A one-dimensional mixture of one Bose gas and two Fermi gases with contact repulsion

Spinless particles fill an infinite line, with ħ = 1, total density 1 and pair potentials λc δ(x − x′). We bound the ground-state energy per particle, E, at λ = 0.02, 0.1, 0.5 and 10.

Species | Density | Mass | c with A | c with B | c with C
A (boson) | 0.4 | 1 | 3 | 5 | 2
B (fermion) | 0.1 | 1 | 5 | – | 2
C (fermion) | 0.5 | 1 | 2 | 2 | –

Bounds on E and e(γ) are rounded outwards (lower ones down, upper ones up). Gaps come from the printed numbers.

A Lieb–Liniger gas of density n, inverse mass μ and coupling g has the energy density μn³e(γ)/2, with γ = g/(μn). Here e rises from γ at weak coupling to π²/3, and is enclosed from its integral equation, at the unrounded γ. The lowest state of any symmetry is bosonic, so this is a lower bound for any set of species that share μ and g. Split H into such pieces, where the μ's of those that hold a species add to at most its 1/mass, and the g's of those that hold a pair to at most its λc. The pieces' energies add to a lower bound. Like fermions never meet, so their coupling counts as ∞.

λ | Piece | n | μ | g | γ | e(γ) ≥ | Energy
0.02 | ABC | 1 | 0.017 | 0.04 | 2.35 | 1.1666 | 0.00992
0.02 | AB | 0.5 | 0.14 | 0.02 | 0.286 | 0.22615 | 0.00198
0.02 | B | 0.1 | 0.843 | ∞ | ∞ | 3.2898 | 0.00139
0.02 | C | 0.5 | 0.983 | ∞ | ∞ | 3.2898 | 0.20212
So E ≥ 0.2154. Unused coupling: AB 0.04.
0.1 | ABC | 1 | 0.086 | 0.2 | 2.33 | 1.158 | 0.0498
0.1 | AB | 0.5 | 0.72 | 0.1 | 0.278 | 0.2206 | 0.0099
0.1 | B | 0.1 | 0.194 | ∞ | ∞ | 3.289 | 0.0003
0.1 | C | 0.5 | 0.914 | ∞ | ∞ | 3.289 | 0.1879
So E ≥ 0.247. Unused coupling: AB 0.2.
0.5 | ABC | 1 | 0.4 | 1 | 2.50 | 1.211 | 0.2422
0.5 | AB | 0.5 | 0.598 | 0.5 | 1.67 | 0.9305 | 0.0348
0.5 | B | 0.1 | 0.002 | ∞ | ∞ | 3.289 | 3×10⁻⁶
0.5 | C | 0.5 | 0.6 | ∞ | ∞ | 3.289 | 0.1233
So E ≥ 0.400. Unused coupling: AB 1.
10 | ABC | 1 | 1 | 20 | 20.0 | 2.724 | 1.3620
So E ≥ 1.362. Unused coupling: AA 10, AB 30.

From above, a group of species shares one Lieb–Liniger wavefunction, with μ averaged over its particles and g over its pairs. Groups that overlap are independent, and add the mean field λc n n′ for each two of their species. Separate domains divide the line; n is then the density inside one, and its energy is weighted by its share.

λ | Group | Domain (share) | n | μ | g | γ | e(γ) ≤ | Energy
0.02 | A | 1 (1) | 0.4 | 1 | 0.06 | 0.150 | 0.1269 | 0.00406
0.02 | B | 1 (1) | 0.1 | 1 | ∞ | ∞ | 3.290 | 0.00165
0.02 | C | 1 (1) | 0.5 | 1 | ∞ | ∞ | 3.290 | 0.20563
Mean field adds 0.01400, so E ≤ 0.2254.
0.1 | A | 1 (1) | 0.4 | 1 | 0.3 | 0.750 | 0.5103 | 0.0163
0.1 | B | 1 (1) | 0.1 | 1 | ∞ | ∞ | 3.290 | 0.0016
0.1 | C | 1 (1) | 0.5 | 1 | ∞ | ∞ | 3.290 | 0.2056
Mean field adds 0.0700, so E ≤ 0.294.
0.5 | A | 1 (1) | 0.4 | 1 | 1.5 | 3.75 | 1.532 | 0.0490
0.5 | B | 1 (1) | 0.1 | 1 | ∞ | ∞ | 3.290 | 0.0016
0.5 | C | 1 (1) | 0.5 | 1 | ∞ | ∞ | 3.290 | 0.2056
Mean field adds 0.3500, so E ≤ 0.607.
10 | A | 1 (0.38) | 20/19 | 1 | 30 | 28.5 | 2.875 | 0.6371
10 | BC | 2 (0.62) | 30/31 | 1 | ∞ | ∞ | 3.290 | 0.9243
So E ≤ 1.562.

Method | λ = 0.02 | λ = 0.1 | λ = 0.5 | λ = 10
E ≥, pieces of one species (0.02 s per λ) | 0.2113 | 0.223 | 0.256 | 0.307
E ≥, pieces of up to two species (0.05 s) | 0.2135 | 0.238 | 0.355 | 1.012
E ≥, pieces of up to three species (0.06 s) | 0.2154 | 0.247 | 0.400 | 1.362
E ≤, all independent | 0.2254 | 0.294 | 0.607 | 7.308
E ≤, one group | 1.6450 | 1.645 | 1.645 | 1.645
E ≤, all apart | 0.4767 | 0.630 | 0.943 | 1.562
E ≤, best grouping | 0.2254 | 0.294 | 0.607 | 1.562
best gap/upper bound | 4.4% | 16% | 34% | 13%